Bounding an observable with 2-RDM conditions: two O–O σ bonds and one lone pair of trioxidane with its O2–O3 bond stretched to 2.65 Å

Trioxidane (H₂O₃, SMILES OOO, with its heavy atoms numbered from the left), with its O2–O3 bond stretched from 1.39 to 2.65 Å. Bond lengths in Å: O1–O2 1.39. We keep 6 electrons in 5 atom-centred combinations of RHF/6-31G orbitals, and freeze the other 20. They are 1 = sp(O1→O2), 2 = sp(O2→O1), 3 = p(O2), 4 = p(O2→O3), 5 = p(O3→O2).

H = Σ h_pq E_pq + ½ Σ (pq|rs)(E_pq E_rs − δ_qr E_ps), where E_pq = a_p†a_q + b_p†b_q, and a and b annihilate up and down electrons. Our bounds are for this finite model, defined by these rounded integrals, with h_pq = h_qp, (pq|rs) = (qp|rs) = (rs|pq) and all others zero. All energies are in millihartree.
h11 = −2690, h22 = −3716, h33 = −3450, h44 = −3356, h55 = −1657, h12 = −395, h13 = −7, h14 = −13, h15 = 3, h23 = −10, h24 = −36, h25 = −1, h34 = −1, h35 = 2, h45 = 10
(11|11) = 945, (11|22) = 490, (11|33) = 398, (11|44) = 409, (11|55) = 197, (22|22) = 951, (22|33) = 778, (22|44) = 747, (22|55) = 216, (33|33) = 819, (33|44) = 708, (33|55) = 214, (44|44) = 760, (44|55) = 230, (55|55) = 708
(12|12) = 11, (13|13) = 2, (14|14) = 3, (15|15) = 3, (23|23) = 57, (24|24) = 52, (34|34) = 39, (45|45) = 4
(11|12) = 8, (11|13) = 1, (11|14) = −3, (11|15) = −5, (11|23) = 1, (11|24) = 2, (11|25) = 3, (11|45) = −26, (22|12) = 6, (22|13) = 2, (22|14) = 2, (22|15) = −2, (22|23) = 4, (22|24) = 5, (22|25) = 2, (22|35) = −1, (22|45) = −13, (33|12) = −5, (33|13) = 2, (33|14) = 3, (33|15) = −1, (33|23) = 4, (33|24) = 1, (33|25) = 2, (33|35) = −1, (33|45) = −9, (44|12) = −5, (44|13) = 1, (44|14) = 3, (44|23) = 2, (44|24) = 6, (44|25) = 2, (44|35) = −1, (44|45) = −9, (55|14) = 3, (55|15) = 1, (55|24) = 3, (55|25) = 1
(12|24) = 1, (12|45) = 1, (13|23) = 2, (14|15) = −2, (14|24) = −1, (15|24) = 2, (23|34) = 3, (24|45) = 1

We want two-sided bounds on A = d1, the probability that sp(O1→O2) is doubly occupied, in the lowest singlet. Which conditions matter for it? The variational 2-RDM (two-electron reduced density matrix) lower bound, or bootstrap, is a semidefinite program. Its unknowns are the one- and two-body moments (expectation values), and it minimizes ⟨H⟩ under conditions that the true state meets. The moments that it finds, the minimizer, need not be those of any state. They can be taken real, and averaged over spin rotations. We start with the sum rules ⟨N⟩ = 6, ⟨E_pq N⟩ = 6⟨E_pq⟩ and ⟨S²⟩ = 0, and with ⟨O†O⟩ ≥ 0 for every O that removes two electrons (the P condition), adds two (Q) or moves one (G). To bound A, we minimize ⟨A⟩ or ⟨−A⟩ instead, with the ceiling ⟨H⟩ ≤ −11761.76, which is just above the energy of CI in the configurations 11211, 20211, 02211, 11220, 11202, 20220, 02202, 02220, 20202, 10221, 12201 and 22011. We build several such CI states with the help of the exact eigenvector, and pick one with a small error. At each step we try further conditions, going on to larger ones, up to a limit, if none gains much. We shortlist them by their results, and from that list keep the cheapest that narrows the range at least nine tenths as much as the best. Tables also give the gain in the energy bound.

For orbital 1, say, α1 = a1†a1, β1 = b1†b1, α1′ = 1 − α1, n1 = E11, m1 = 2 − n1, q1 = n1 − 1, S1 is its spin, and z1, s1 and d1 project on zero, single and double occupation. A configuration lists the number of electrons in each orbital. We compare with a trial state, here the lowest singlet eigenvector, at −11762.472. Its main configurations, with their weights rounded down, are 11211 61.0%, 20211 18.1%, 02211 16.6%, 11220 1.5%, 11202 0.86%, 20220 0.75%. Numbers are computed in floating point unless they are called proved. Proved bounds are rounded outwards. Unproved energies and gains can be off by 1 in their last digit, as we round them so that they add up. Working uses the printed numbers, an expectation value given without working uses the unrounded moments, and a 0 may be a small number rounded.

The trial state has ⟨A⟩ = 0.1918. Adding λA to H, made Hermitian, would change its energy by λ⟨A⟩ − ½χλ² to second order, with χ = 0.261 per hartree. So actual states with a small extra energy g can shift ⟨A⟩ by about √(2χg). P, Q and G bound the energy by −11766.306, which is g = 4.546 below the ceiling, and that suggests a range of ±0.0487. Diagonalizing H + λA for all λ shows that actual singlet states within that g shift it by −0.0463 and +0.0510 at most.

Step 1. The range is 0.1455 to 0.2418, a width of 0.0963. We always look at the end that is further from the trial state's value. Here that is the upper end, the minimizer of ⟨−A⟩. We show a few of the moments, rounded, in units of 10⁻⁴. We mostly pick ones that differ a lot from the trial state's, or that A or a test below depends on.
moment | meaning | trial state | minimizer
d1 | sp(O1→O2) doubly occupied | 1918 | 2418
q1 | excess electrons in sp(O1→O2) | 193 | 932
q2 | excess electrons in sp(O2→O1) | −183 | −896
q1q2 | excess electrons in sp(O1→O2) times excess electrons in sp(O2→O1) | −3626 | −3889
S1·S5 | spin correlation of sp(O1→O2) and p(O3→O2) | 314 | 482
S2·S4 | spin correlation of sp(O2→O1) and p(O2→O3) | 323 | 498
E21 | an electron from sp(O1→O2) to sp(O2→O1) | 9578 | 9625
Against the trial state, the minimizer changes the terms of H that move no electrons by +8.78. Among the others, it saves most on moving an electron from sp(O1→O2) to sp(O2→O1) (−3.68), then an electron from p(O2→O3) to p(O3→O2) (−2.69), then a pair from p(O2) to sp(O2→O1) (−1.88).

In the first two steps we search separately for broken equations ⟨[H, E_pq]⟩ = 0, and may reserve a numbered test for one of them, even if other kinds of test promise more. To find the other numbered tests, we scan thousands of simple inequalities at the minimizer, and pick a few that it breaks, favouring short ones with a large estimated gain.

(1) An eigenstate's energy doesn't change to first order when sp(O1→O2) is rotated into sp(O2→O1), so ⟨[H, E21]⟩ = 0. We write out the commutator's largest terms, with the moments as plain numbers, and add the others last.
⟨[H, E21]⟩ = ⟨−397 E21 + 439 E21n2 + 433 E21m1 − 404.5 q1 + 404.5 q2 + 49 E41E24 + 338 E21q4 + …⟩ = −397(0.9625) + 439(0.4233) + 433(0.4243) − 404.5(0.0932) + 404.5(−0.0896) + 49(−0.498) + 338(0.0195) + 10.93 ≈ −93.39, which is impossible.

Erdahl's T2 condition is ⟨O†O + OO†⟩ ≥ 0 for any sum O of products of a creator followed by two annihilators. The three-body terms cancel.
(2) This tests the spins and occupations of sp(O1→O2), sp(O2→O1) and p(O2→O3) with the T2 operators u = E42a1, v = E41a2 and w = n5a1, writing (u,v) for ⟨u†v + vu†⟩.
(u,u) = ⟨½ + ½ q1q2 − ½ q1q4 − ½ q2q4 − 2 S2·S4⟩ = 5000 + ½(−3889) − ½(128) − ½(−112) − 2(498) = 2051.5
(v,v) = ⟨½ + ½ q1q2 − ½ q1q4 − ½ q2q4 − 2 S1·S4⟩ = 5000 + ½(−3889) − ½(128) − ½(−112) − 2(−510) = 4067.5
(w,w) = ⟨2 + 2 q5 − s5⟩ = 20000 + 2(−161) − 9576 = 10102
(u,v) = ⟨−¼ − ¼ q1q2 + ¼ q1q4 + ¼ q2q4 − S1·S2 + S1·S4 + S2·S4⟩ = −2500 − ¼(−3889) + ¼(128) + ¼(−112) − (−4544) + (−510) + 498 ≈ 3008
(u,w) = ⟨E42 + E42q5⟩ = 379 + 22 = 401
(v,w) = ⟨−½ E42 − ½ E42q5⟩ = −½(379) − ½(22) = −200.5
For O = 14u − 10v − w, (O,O) = 196(2051.5) + 100(4067.5) + 10102 − 280(3008) − 28(401) + 20(−200.5) = −38532, which is impossible. The trial state gives 13059.

T1 is like T2, but for products of three annihilators.
(3) This tests the amplitude for moving an electron from sp(O2→O1) to p(O3→O2) with the T1 operators u = a1a2b5, v = a1a5b5 and w = b1a2a5.
(u,u) = ⟨α1α2β5 + α1′α2′β5′⟩ = ⟨¼ + ¼ q1q2 + ¼ q1q5 + ¼ q2q5 + ⅓ S1·S2 − ⅓ S1·S5 − ⅓ S2·S5⟩ = 2500 + ¼(−3889) + ¼(−123) + ¼(123) + ⅓(−4544) − ⅓(482) − ⅓(−520) = 25.75
(v,v) = ⟨α1α5β5 + α1′α5′β5′⟩ = ⟨½ − ½ s5 + ½ q1q5⟩ = 5000 − ½(9576) + ½(−123) = 150.5
(w,w) = ⟨β1α2α5 + β1′α2′α5′⟩ = ⟨¼ + ¼ q1q2 + ¼ q1q5 + ¼ q2q5 − ⅓ S1·S2 − ⅓ S1·S5 + ⅓ S2·S5⟩ = 2500 + ¼(−3889) + ¼(−123) + ¼(123) − ⅓(−4544) − ⅓(482) + ⅓(−520) ≈ 2708
(u,v) = ⟨−a5†a2 + a5†a2α1 + a5†a2β5⟩ = ⟨−⅓ E52 + ½ E52n5 + ⅙ E52q1 − ⅙ E12E51⟩ = −⅓(−110) + ½(−16) + ⅙(13) − ⅙(−45) ≈ 38
(u,w) = ⟨−a1†b5†b1a5⟩ = ⟨⅔ S1·S5⟩ = ⅔(482) ≈ 321
(v,w) = ⟨a1†b5†b1a2⟩ = ⟨⅙ E52 + ⅙ E52q1 + ⅓ E12E51⟩ = ⅙(−110) + ⅙(13) + ⅓(−45) ≈ −31
For O = 9u − 2v − w, (O,O) = 81(25.75) + 4(150.5) + 2708 − 36(38) − 18(321) + 4(−31) ≈ −1874, which is impossible. The trial state gives 612.

Braces limit O to some orbitals. Three sets in braces give the orbitals for each of O's three factors. Doublet or quartet limits O to that spin. The Brillouin conditions are ⟨[H, E_pq]⟩ = 0, which holds in any eigenstate.
A condition's cost is its number of Lagrange multipliers: one for an equation or inequality, and r(r + 1)/2 for each spin block with r rows, which makes 1000 for P, Q and G.
To search for good orbitals for a type of condition, we estimate the gains of many choices for the end that we look at, solve with up to three of the most promising, and list the best for that end. Other candidates may just take the orbitals of a numbered test. In all we solve with 12 conditions, and list 8.
condition | cost | energy gain | least ⟨A⟩ | greatest ⟨A⟩ | width
(1) alone | 1 | 0.000 | 0.1651 | 0.2178 | 0.0527
(2) with any coefficients | 6 | 1.220 | 0.1533 | 0.2364 | 0.0831
Brillouin conditions | 10 | 0.000 | 0.1655 | 0.2174 | 0.0519
T1 on {1,2,5} | 37 | 1.021 | 0.1522 | 0.2380 | 0.0858
quartet T2 on {1,2,5} | 45 | 1.706 | 0.1561 | 0.2331 | 0.0770
T2 on {4,5}†{1}{2,5} | 46 | 1.405 | 0.1545 | 0.2353 | 0.0808
T2 on {1,2}†{1,2}{4,5} | 172 | 2.210 | 0.1586 | 0.2285 | 0.0699
doublet T1 on {1,2,4,5} | 210 | 1.801 | 0.1565 | 0.2318 | 0.0753
The Brillouin conditions close 0% of the energy gap, but 46% of the range. We keep (1) alone.

Step 2. We look at the lower end, the minimizer of ⟨A⟩.
moment | meaning | trial state | minimizer
d1 | sp(O1→O2) doubly occupied | 1918 | 1651
S1·S2 | spin correlation of sp(O1→O2) and sp(O2→O1) | −4734 | −5124
S1·S5 | spin correlation of sp(O1→O2) and p(O3→O2) | 314 | 678
S3·S5 | spin correlation of p(O2) and p(O3→O2) | −1 | −33
E23² | a pair from p(O2) to sp(O2→O1) | −197 | −321

(4) This tests the spins and occupations of sp(O1→O2), sp(O2→O1) and p(O3→O2) with the T2 operators u = b2†a1a2 and v = b5†a1a5.
(u,u) = ⟨α1α2β2′ + α1′α2′β2⟩ = ⟨½ s2 + ⅔ S1·S2⟩ = ½(6836) + ⅔(−5124) = 2
(v,v) = ⟨α1α5β5′ + α1′α5′β5⟩ = ⟨½ s5 + ⅔ S1·S5⟩ = ½(9619) + ⅔(678) = 5261.5
(u,v) = ⟨−a2†b5†b2a5⟩ = ⟨⅔ S2·S5⟩ = ⅔(−697) ≈ −465
For O = 14u + v, (O,O) = 196(2) + 5261.5 + 28(−465) = −7366.5, which is impossible. The trial state gives 2283.

(5) An odd number of electrons in p(O3→O2) leaves a net spin. With Y = q5 and T = 2 S3 + S5, Y + 2Tz is odd, so its square is at least 1, and averaging over rotations gives 3Y² + 4T² ≥ 3.
⟨Y²⟩ = ⟨1 − s5⟩ = 10000 − 9619 = 381
⟨T²⟩ = ⟨3 s3 + ¾ s5 + 4 S3·S5⟩ = 3(36) + ¾(9619) + 4(−33) ≈ 7190
⟨3Y² + 4T² − 3⟩ = 3(381) + 4(7190) − 30000 = −97, which is impossible. The trial state gives 0.4.

T2′ extends T2 by letting each of its two squares add its own single annihilators, on any of the same orbitals, to O. We can ask that a few orbitals have a positive reduced density matrix, with only the electron numbers and spins that the other orbitals can complete. Its higher moments are new unknowns, shared with any other condition on those orbitals. A triangle inequality says that the probabilities of an occupation pattern on three spin orbitals and of its opposite have a nonnegative sum.
We solve with 16 conditions, and list 10.
condition | cost | energy gain | least ⟨A⟩ | greatest ⟨A⟩ | width
(4) alone | 1 | 0.973 | 0.1700 | 0.2175 | 0.0475
(5) alone | 1 | 0.034 | 0.1653 | 0.2176 | 0.0523
(4) with any coefficients | 3 | 0.973 | 0.1700 | 0.2174 | 0.0474
Brillouin conditions | 10 | 0.000 | 0.1655 | 0.2174 | 0.0519
density matrix of {3,5} | 15 | 0.034 | 0.1653 | 0.2176 | 0.0523
quartet T1 | 55 | 0.000 | 0.1651 | 0.2178 | 0.0527
T1 on {1,2}{1,5}{1,4,5} | 101 | 1.574 | 0.1717 | 0.2145 | 0.0428
T1 on {1,2,4,5} | 220 | 1.801 | 0.1723 | 0.2135 | 0.0412
T2′ on {1,4}†{1,2}{2,4} | 231 | 2.186 | 0.1736 | 0.2128 | 0.0392
all triangle inequalities | 240 | 0.038 | 0.1653 | 0.2176 | 0.0523
The Brillouin conditions close 0% of the energy gap, and 2% of the range. We keep T2′ on {1,4}†{1,2}{2,4}.

Step 3. We look at the upper end, the minimizer of ⟨−A⟩.
moment | meaning | trial state | minimizer
d1 | sp(O1→O2) doubly occupied | 1918 | 2128
s2 | sp(O2→O1) singly occupied | 6351 | 5986
z3 | p(O2) empty | 6 | 30
S3·S5 | spin correlation of p(O2) and p(O3→O2) | −1 | −67
E21 | an electron from sp(O1→O2) to sp(O2→O1) | 9578 | 9717

(6) W = 2 S3·S5 + S1·S3 vanishes unless p(O2) has an unpaired electron. If only orbital 5 has one too, W ≥ −3/2, and if only 1 has, W ≥ −¾. If both have, W is ¾ in the quartet and −¾ ± ½√3 in the doublets. So, rounding down, W ≥ −(13/8) s3.
⟨(13/8) s3 + 2 S3·S5 + S1·S3⟩ = (13/8)(58) + 2(−67) + 4 ≈ −36, which is impossible. The trial state gives 0.1.

(7) The spin of p(O2) can't pair fully with sp(O1→O2) and p(O3→O2) at once. They have spin j ≤ 1, and its product with a spin ½ is at least −(j + 1)/2. So S3·(S1 + S5) ≥ −s3.
⟨s3 + S1·S3 + S3·S5⟩ = 58 + 4 + (−67) = −5, which is impossible. The trial state gives 0.2.

We solve with 13 conditions, and list 8.
condition | cost | energy gain | least ⟨A⟩ | greatest ⟨A⟩ | width
(7) alone | 1 | 0.011 | 0.1736 | 0.2127 | 0.0391
(6) alone | 1 | 0.249 | 0.1743 | 0.2115 | 0.0372
Brillouin conditions | 10 | 0.039 | 0.1740 | 0.2124 | 0.0384
(7) for every choice of orbitals | 30 | 0.022 | 0.1736 | 0.2127 | 0.0391
quartet T2 on {1,2,5}†{1,4,5}{2,4,5} | 171 | 0.672 | 0.1758 | 0.2090 | 0.0332
T1 on {1,2,4,5} | 220 | 0.224 | 0.1744 | 0.2110 | 0.0366
T2′ on {1,2,4}†{5}{1,2,4,5} | 480 | 0.769 | 0.1765 | 0.2083 | 0.0318
T2 on {1,2,4,5}†{5}{1,2,4,5} | 484 | 0.722 | 0.1762 | 0.2085 | 0.0323
We keep T2′ on {1,2,4}†{5}{1,2,4,5}.

Step 4. We look at the upper end, the minimizer of ⟨−A⟩.
moment | meaning | trial state | minimizer
d1 | sp(O1→O2) doubly occupied | 1918 | 2083
s2 | sp(O2→O1) singly occupied | 6351 | 6055
q1q2 | excess electrons in sp(O1→O2) times excess electrons in sp(O2→O1) | −3626 | −3901
S1·S2 | spin correlation of sp(O1→O2) and sp(O2→O1) | −4734 | −4520
E21 | an electron from sp(O1→O2) to sp(O2→O1) | 9578 | 9701

(8) This tests the amplitude for moving two electrons from p(O2) to sp(O1→O2) and sp(O2→O1) with the T1 operators u = a1b1a2, v = a1a2b2 and w = a1a3b3.
(u,u) = ⟨α1β1α2 + α1′β1′α2′⟩ = ⟨½ − ½ s1 + ½ q1q2⟩ = 11
(v,v) = ⟨α1α2β2 + α1′α2′β2′⟩ = ⟨½ − ½ s2 + ½ q1q2⟩ = 22
(w,w) = ⟨α1α3β3 + α1′α3′β3′⟩ = ⟨½ + ½ q1 − ½ m3 + z3 − ½ q1m3⟩ = 5090
(u,v) = ⟨b2†b1 − b2†b1α1 − b2†b1α2⟩ = ⟨−½ E21n2 + ½ E21m1⟩ = −2
(u,w) = ⟨−a2†b1†b3a3⟩ = ⟨−½ E13E23⟩ = −247
(v,w) = ⟨a2†b2†b3a3⟩ = ⟨½ E23²⟩ = −203
For O = 14u + 8v + w, (O,O) = 196(11) + 64(22) + 5090 + 224(−2) + 28(−247) + 16(−203) = −1958, which is impossible. The trial state gives 2348.

We solve with 20 conditions, and list 10. From a long list like this one we also drop some at random, but never the best of all for that end.
condition | cost | energy gain | least ⟨A⟩ | greatest ⟨A⟩ | width
Brillouin conditions | 10 | 0.010 | 0.1768 | 0.2080 | 0.0312
T1 on {1}{2,3}{1,2,3} | 22 | 0.083 | 0.1768 | 0.2078 | 0.0310
T1 on {1,2,3} | 37 | 0.124 | 0.1770 | 0.2077 | 0.0307
T2 on {3,5} | 39 | 0.001 | 0.1765 | 0.2083 | 0.0318
all triangle inequalities | 240 | 0.000 | 0.1765 | 0.2083 | 0.0318
doublet T2 on {1,4,5}†{1,2,5}{1,2,5} | 378 | 0.156 | 0.1771 | 0.2073 | 0.0302
doublet T1 on {2,3}{1,3,5}{1,2,4,5} | 435 | 0.381 | 0.1783 | 0.2064 | 0.0281
density matrix of {2,3,4,5} | 475 | 0.713 | 0.1800 | 0.2037 | 0.0237
T1 on {2,3}{1,3,5}{1,2,4,5} | 480 | 0.381 | 0.1783 | 0.2064 | 0.0281
all of T1 | 875 | 0.626 | 0.1796 | 0.2044 | 0.0248
We keep the density matrix of {2,3,4,5}.

For comparison, we add whole conditions to P, Q and G in place of ours.
condition | cost | energy gap | width | width with the Brillouin conditions too
all of T1 | 875 | 0.966 | 0.0596 | 0.0327
all of T2′ | 10455 | 0.027 | 0.0393 | 0.0214

For the conditions that we kept, the Lagrange multipliers write A and −A as constants plus terms with nonnegative expectation values (sum-of-squares certificates, too long to print). Rounding them and the trial state, checking in exact arithmetic and rounding the result outwards proves 0.1799 ≤ ⟨A⟩ ≤ 0.2037.